Freezing one spin at a time: a lower bound for a cube in the Hubbard model

The eight sites have one orbital each, and the 12 bonds are 1–2–3–4, 5–6–7–8, 1–4, 1–5, 2–6, 3–7, 4–8 and 5–8. The Hamiltonian is H = −t Σ hᵢⱼ + U Σ nᵢ↑nᵢ↓, where hᵢⱼ = Σσ (c†ᵢσ cⱼσ + h.c.) hops along a bond. Here t = 1 and U = 3, so energies are in units of t.

We bound E₀, the lowest energy of this finite lattice model with six electrons, from below using only 8×8 matrices.

Bounds are rounded outwards (lower ones down, upper ones up, after a tiny safety margin that can shift even round values), unless marked “about”. Percentages come from the printed numbers.

The one-electron levels are ±3 and ±1 (three times), so six free electrons leave an open shell, with four in the three orbitals at −1. Minimizing the one-body part and the interaction separately gives about −10.00. From above, the best determinant found, which breaks spin symmetry with |n↑ − n↓| up to 0.39, gives −7.217 and a Lanczos vector of spin 0 over 3136 determinants gives E₀ ≤ −7.853, a correlation energy of 0.636.

Every multiplet has a state with three electrons of each spin. Write H = H↑ + H↓, where H↑ has the up spins' one-body terms and half of the interaction. The down electrons don't move in H↑ (a Falicov–Kimball model), so its minimum is found by freezing them on three sites, raising those by 1.5, and filling the lowest three levels. H↓ has the same minimum. There are 56 patterns, in 3 symmetry classes, and all were bounded in interval arithmetic in <0.01 s. A bond is cut if just one of its ends holds a frozen electron.

frozen on | equivalent patterns | bonds cut | moving electrons there | energy ≥
{1, 3, 5} | 24 | 7 | 0.39 | −4.2187
{1, 2, 3} | 24 | 5 | 0.41 | −3.9948
{2, 4, 5} | 8 | 9 | not unique | −3.8700

With {1, 3, 5} frozen, the filled levels are −2.573, −1 and −0.646, and the next is 0.099. Before rounding, the filled levels add up to the table's first energy, so E₀ ≥ 2×(−4.2187) = −8.4374. That closes 73% of the distance from −10.00 to the upper bound and leaves 92% of the correlation energy. A term Σ wᵢ(nᵢ↑ − nᵢ↓) can be moved from one half to the other, but all sites are equivalent and the bound is concave in w, so that gains nothing. For other U and electron numbers N the same steps give:

U | N | a lowest pattern at w = 0 | bonds cut | E₀ ≥ | E₀ ≤ (determinant)
−4 | 6 | {2, 4, 5} | 9 | −17.634 | −16.060
0.5 | 6 | {1, 3, 5} | 7 | −9.676 | −9.504
2 | 6 | {1, 3, 5} | 7 | −8.863 | −8.082
4 | 6 | {1, 3, 5} | 7 | −8.087 | −6.453
8 | 6 | {1, 3, 5} | 7 | −7.189 | −4.999
16 | 6 | {1, 3, 5} | 7 | −6.449 | −4.499
3 | 2 | {1} | 3 | −5.747 | −5.624
3 | 4 | {1, 2} | 4 | −7.509 | −6.960
3 | 8 | {2, 4, 5, 7} | 12 | −7.685 | −6.186
3 | 10 | {1, 3, 4, 5, 6} | 7 | −2.438 | −1.217
3 | 12 | {1, 2, 3, 4, 5, 6} | 4 | 4.491 | 5.040